Exactly solvable pieces for the spin-1/2 Heisenberg model on the orthorhombic lattice, J = (2/3, 1, 1/2)

Spins 1/2 sit on the infinite orthorhombic lattice (a simple cubic lattice with one coupling for each axis). Its 3D cell has one site (A), and A(1,0,0) is A shifted by (1,0,0) cells. Each cell's three bonds form three symmetry classes:
class 1, J₁ = 2/3: A–A(1,0,0) (making chains)
class 2, J₂ = 1: A–A(0,1,0) (making chains)
class 3, J₃ = 1/2: A–A(0,0,1) (making chains)
H = Σ J Sᵢ·Sⱼ counts each bond once, with ħ = 1. Bound the ground-state energy per site, e.

Decimal bounds are rounded outwards (lower ones down, upper ones up). Gaps and percentages come from the printed numbers.

Let cₖ be the mean of ⟨S·S⟩ over class k. The classes have 1, 1 and 1 bonds per site, so e = (2/3)c₁ + c₂ + (1/2)c₃. An operator inequality on a small piece, averaged over its symmetry copies, constrains c₁, c₂ and c₃ in any state. Minimizing e under such constraints gives a lower bound. A piece's sites are numbered as listed, and a sum of spins shares its letter with its quantum number.

Single bonds allow −3/4 ≤ c₁, c₂, c₃ ≤ 1/4, so e ≥ −13/8, with the optimum c = (−3/4, −3/4, −3/4).

Stars.
(a) On the four-arm star {A, A(1,0,0), A(−1,0,0), A(0,1,0), A(0,−1,0)}, K = S₂+S₃+S₄+S₅ and T = S₁+K give S₁·K = (1/2)T(T+1) − (1/2)K(K+1) − 3/8, with minimum −3/2 at (K, T) = (2, 3/2) (next −1 at (1, 1/2), then 0 at (0, 1/2)). Its bonds 1–2, 1–3 (class 1) and 1–4, 1–5 (class 2) give 2c₁ + 2c₂ ≥ −3/2, which the last optimum's −3 violates.
(b) The four-arm star {A, A(0,1,0), A(0,−1,0), A(0,0,1), A(0,0,−1)} has the levels of (a). Its bonds 1–2, 1–3 (class 2) and 1–4, 1–5 (class 3) give 2c₂ + 2c₃ ≥ −3/2, which the last optimum's −3 violates.
(c) On the six-arm star {A, A(1,0,0), A(−1,0,0), A(0,1,0), A(0,−1,0), A(0,0,1), A(0,0,−1)}, K = S₂+…+S₇ and T = S₁+K give S₁·K = (1/2)T(T+1) − (1/2)K(K+1) − 3/8, with minimum −2 at (K, T) = (3, 5/2) (next −3/2 at (2, 3/2), then −1 at (1, 1/2)). Its bonds 1–2, 1–3 (class 1), 1–4, 1–5 (class 2) and 1–6, 1–7 (class 3) give 2c₁ + 2c₂ + 2c₃ ≥ −2, which the last optimum's −9/2 violates.
By (a), (b) and (c), e = (1/4)(2c₁ + 2c₂) + (1/6)(2c₂ + 2c₃) + (1/12)(2c₁ + 2c₂ + 2c₃) ≥ −3/8 − 1/4 − 1/6 = −19/24, now at c = (−1/4, −1/2, −1/4).

Complete multipartite pieces.
(d) On the square {A, A(1,1,0), A(1,0,0), A(0,1,0)} (opposite corners first), K = S₁+S₂, L = S₃+S₄ and T = K+L give K·L = (1/2)T(T+1) − (1/2)L(L+1) − (1/2)K(K+1), with minimum −2 at (K, L, T) = (1, 1, 0) (next −1 at (1, 1, 1)). Its bonds 1–3, 2–4 (class 1) and 1–4, 2–3 (class 2) give 2c₁ + 2c₂ ≥ −2, which the last optimum's −3/2 satisfies.
They gain nothing, as c = (−1/4, −1/2, −1/4) still satisfies all 3 inequalities kept for these pieces. The others are 2c₁ + 2c₃ ≥ −2, from equal weights on the square {A, A(1,0,1), A(1,0,0), A(0,0,1)} (opposite corners first); and 2c₂ + 2c₃ ≥ −2, from equal weights on the square {A, A(0,1,1), A(0,1,0), A(0,0,1)} (opposite corners first).

Trial states give upper bounds.
Put A up, reversing with each step along the first, second or third axis. Then 1 of 1, 1 of 1 and 1 of 1 bonds are antiparallel, so c = (−1/4, −1/4, −1/4) and e ≤ −13/24 < −0.5416.
On each antiparallel bond, with i up and j down, now apply exp(−2iθ SˣᵢSʸⱼ), and write s = sin θ, u = cos θ. These gates commute, and a partner of spin S shortens a site's mean spin by u^(2S). Summing 2S over a site's partners gives m = 6. With g = uᵐ⁻¹, a gated bond's ⟨S·S⟩ is multiplied by gᵢgⱼ + s(gᵢ + gⱼ):
  c₁ = −(1/4)u¹⁰ − (1/2)su⁵
  c₂ = −(1/4)u¹⁰ − (1/2)su⁵
  c₃ = −(1/4)u¹⁰ − (1/2)su⁵
At s = 0.18, c ≈ (−0.29493, −0.29493, −0.29493) and e ≤ −0.6390.

Each row keeps the pieces above it, except in the last column. Gaps run from the exact fractions above to the −0.6390 of the gated state, relative to its magnitude.
pieces added | inequalities kept for these pieces (the strongest for each left side) | e ≥ | gap | e ≥ from these and single bonds
single bonds | 6 | −1.6250 | 154% | −1.6250
stars | 16 | −0.7917 | 24% | −0.7917
complete multipartite pieces | 3 | −0.7917 | 24% | −1.0834
The last column also rests on:
  for complete multipartite pieces, e = (7/24)(2c₁ + 2c₂) + (1/24)(2c₁ + 2c₃) + (5/24)(2c₂ + 2c₃) ≥ −7/12 − 1/12 − 5/12 = −13/12
Of the inequalities kept in all rows together, 13 aren't printed above, as no bound in the table needs them.

So −0.7917 ≤ e ≤ −0.6390. The gated state leaves slack 0.3203 in (a), 0.3203 in (b) and 0.2304 in (c). Multiplied by 1/4, 1/6 and 1/12, that is 52%, 35% and 13% of the gap of 0.1527. With e ≤ −0.6390, single bonds and the lettered inequalities force −0.708 ≤ c₁ ≤ 0.167; c₂ ≤ −0.042; −0.556 ≤ c₃ ≤ 0.222.

Varying J₁ alone also uses:
  2c₁ + c₃ ≥ −5/4, from equal weights on the three-arm star {A, A(1,0,0), A(−1,0,0), A(0,0,1)}
  2c₂ + c₃ ≥ −5/4, from equal weights on the three-arm star {A, A(0,1,0), A(0,−1,0), A(0,0,1)}
The bound is then a broken line:
J₁ | optimal c | e ≥
0 to 1 | (−1/4, −1/2, −1/4) | −5/8 − (1/4)J₁
1 to 2 | (−1/2, −1/4, −1/4) | −3/8 − (1/2)J₁